Order of two Bloch levels at Γ in an orthorhombic lattice with space group Pccm

A particle in the infinite continuum has H = −∇² + V, with

V = 0.5 C₁ − 0.5 C₂ − 0.6 C₃
C₁ = cos x
C₂ = cos x cos y
C₃ = sin x sin y cos z

The coordinates are the phases bᵢ·r of the cell's reciprocal basis, so ∇² = ∂x² + 1.5∂y² + 2∂z², with energies in units of ħ²b₁²/2m. Reciprocal vectors G = (h, j, l) have integer entries, and |G|² = h² + 1.5j² + 2l².

At Bloch vector k = (0, 0, 0), sector A is even under (x, y, z) → (−x, y, z + π), (x, −y, z + π) and (x, y, −z). Sector B is even under (x, −y, z + π), and odd under (−x, y, z + π) and (−x, y, −z + π). Bound their lowest levels, E_A and E_B, and Δ = E_B − E_A.

Bounds are rounded outwards (lower ones down, upper ones up). Percentages, and bounds on Δ for this V, come from the printed numbers.

Term by term V ≥ −(0.5×1 + 0.5×1 + 0.6×1) = −1.6, and subdividing the cell proves V ≥ v = −1.01.

Sector A has symmetrized waves of kinetic energy 0, 1, 1.5, …, of which eight are needed.

function | kinetic energy t | mean square
f₁ = 1 | 0 | 1
f₂ = cos x | 1 | 1/2
f₃ = cos y | 1.5 | 1/2
f₄ = cos x cos y | 2.5 | 1/4
f₅ = cos 2x | 4 | 1/2
f₆ = sin x sin y cos z | 4.5 | 1/8
f₇ = cos 2x cos y | 5.5 | 1/4
f₈ = sin 2x sin y cos z | 7.5 | 1/8

C₁f₁ = f₂
C₂f₁ = f₄
C₃f₁ = f₆
Vf₁ = 0.5 f₂ − 0.5 f₄ − 0.6 f₆
C₁f₂ = (1/2) f₁ + (1/2) f₅
C₂f₂ = (1/2) f₃ + (1/2) f₇
C₃f₂ = (1/2) f₈
Vf₂ = 0.25 f₁ − 0.25 f₃ + 0.25 f₅ − 0.25 f₇ − 0.3 f₈

So f₁ has energy θ = 0, and squared couplings (after normalization) w₂ = 0.5²/2 = 0.125, w₄ = 0.5²/4 = 0.0625 and w₆ = 0.6²/8 = 0.045. Orthogonal to f₁ and f₂, H ≥ t + v ≥ 1.5 − 1.01 = 0.49. So E = −0.17 is a lower bound if the Schur complement of H − E on f₁ and f₂ is nonnegative. Each other function lowers that by at most the product of its couplings over t + v − E, which leaves [[a, b], [b, c]], with
a = 0.17 − 0.0625/1.66 − 0.045/3.66 ≥ 0.12
c = 0.585 − 0.03125/0.66 − 0.03125/3.16 − 0.015625/4.66 − 0.01125/6.66 ≥ 0.5227
b = 0.25
As a > 0 and ac ≥ b², E_A ≥ −0.17. From above, f₁ + u f₂ has energy (0.5 u + 0.5 u²)/(1 + 0.5 u²), and u = −0.45 gives E_A ≤ −0.112.

Sector B starts at t = 1, 2.5, 3.5, …, of which ten are needed.

function | t | mean square
g₁ = sin x | 1 | 1/2
g₂ = sin x cos y | 2.5 | 1/4
g₃ = sin y cos z | 3.5 | 1/4
g₄ = sin 2x | 4 | 1/2
g₅ = cos x sin y cos z | 4.5 | 1/8
g₆ = sin 2x cos y | 5.5 | 1/4
g₇ = cos 2x sin y cos z | 7.5 | 1/8
g₈ = sin 3x | 9 | 1/2
g₉ = sin 3x cos y | 10.5 | 1/4
g₁₀ = cos 3x sin y cos z | 12.5 | 1/8

C₁g₁ = (1/2) g₄
C₂g₁ = (1/2) g₆
C₃g₁ = (1/2) g₃ − (1/2) g₇
Vg₁ = −0.3 g₃ + 0.25 g₄ − 0.25 g₆ + 0.3 g₇
C₁g₄ = (1/2) g₁ + (1/2) g₈
C₂g₄ = (1/2) g₂ + (1/2) g₉
C₃g₄ = (1/2) g₅ − (1/2) g₁₀
Vg₄ = 0.25 g₁ − 0.25 g₂ − 0.3 g₅ + 0.25 g₈ − 0.25 g₉ + 0.3 g₁₀

Here θ = 1, and w₃ = 0.3²/2 = 0.045, w₄ = 0.25² = 0.0625, w₆ = 0.25²/2 = 0.03125 and w₇ = 0.3²/4 = 0.0225. Keeping g₁ and g₄, with E = 0.9372 below 2.5 − 1.01:
a = 0.0628 − 0.045/1.5528 − 0.03125/3.5528 − 0.0225/5.5528 ≥ 0.02097
c = 3.0628 − 0.03125/0.5528 − 0.0225/2.5528 − 0.0625/7.0528 − 0.03125/8.5528 − 0.0225/10.5528 ≥ 2.9828
b = 0.25
As a > 0 and ac ≥ b², E_B ≥ 0.9372. From above, g₁ + u g₄ has energy (1 + 0.5 u + 4 u²)/(1 + u²), and u = −0.083 gives E_B ≤ 0.9794.

So far 1.0492 ≤ Δ ≤ 1.1494, which already puts A lower. Now let P project on a sector's n functions of least kinetic energy, listed above or not. Ritz's upper bound ignores the rest. Schur's lower bound keeps the couplings to them, but lowers V to −1.01 among them. Aronszajn's lowers W = V + 1.01 ≥ 0 to WP(PWP)⁻¹PW, and also bounds the second level, which Temple's inequality needs.

sector | n | Ritz (upper) | Schur | Aronszajn | Temple | (upper − best lower)/splitting | time
A | 1 | 0.00 | −0.39 | −0.32 | −0.65 | 29% | 5 ms
A | 3 | −0.116 | −0.171 | −0.164 | −0.225 | 4.3% | 4 ms
A | 7 | −0.15280 | −0.15345 | −0.15343 | −0.15676 | 0.057% | 5 ms
A | 16 | −0.153329 | −0.153367 | −0.153366 | −0.153700 | 0.0034% | 5 ms
A | 37 | −0.15336316 | −0.15336320 | −0.15336320 | −0.15336388 | 3.6×10⁻⁶% | 7 ms
B | 1 | 1.000 | 0.928 | 0.932 | 0.670 | 6.2% | 4 ms
B | 3 | 0.983 | 0.937 | 0.940 | 0.901 | 3.9% | 4 ms
B | 7 | 0.9541 | 0.9498 | 0.9499 | 0.9383 | 0.38% | 4 ms
B | 17 | 0.950569 | 0.950520 | 0.950521 | 0.950199 | 0.0043% | 5 ms
B | 38 | 0.95052455 | 0.95052438 | 0.95052438 | 0.95052230 | 1.5×10⁻⁵% | 8 ms

Hence 1.10388754 ≤ Δ ≤ 1.10388775, and A is lower. Among all the levels at this k (uncertified), E_A is band 1 and E_B is band 2.

First-order perturbation theory gives Δ = 1. Second order gives 0 − 0.125/1 − 0.0625/2.5 − 0.045/4.5 ≈ −0.16000 for A, which is provably too low, by about 0.60% of |Δ|. For B it gives 1 − 0.045/2.5 − 0.0625/3 − 0.03125/4.5 − 0.0225/6.5 ≈ 0.95076, which is provably too high, by about 0.021% of |Δ|.

By Hellmann–Feynman, ⟨C⟩ is a level's slope in that term's amplitude. Every term has mean 0 in f₁ and g₁. The means in the converged states are uncertified, and the last column is proved.

term | mean in state A | in state B | Δ without the term
C₁ | −0.43 | −0.08 | [1.00, 1.01]
C₂ | 0.12 | 0.03 | [1.08, 1.09]
C₃ | 0.03 | 0.07 | [1.11, 1.12]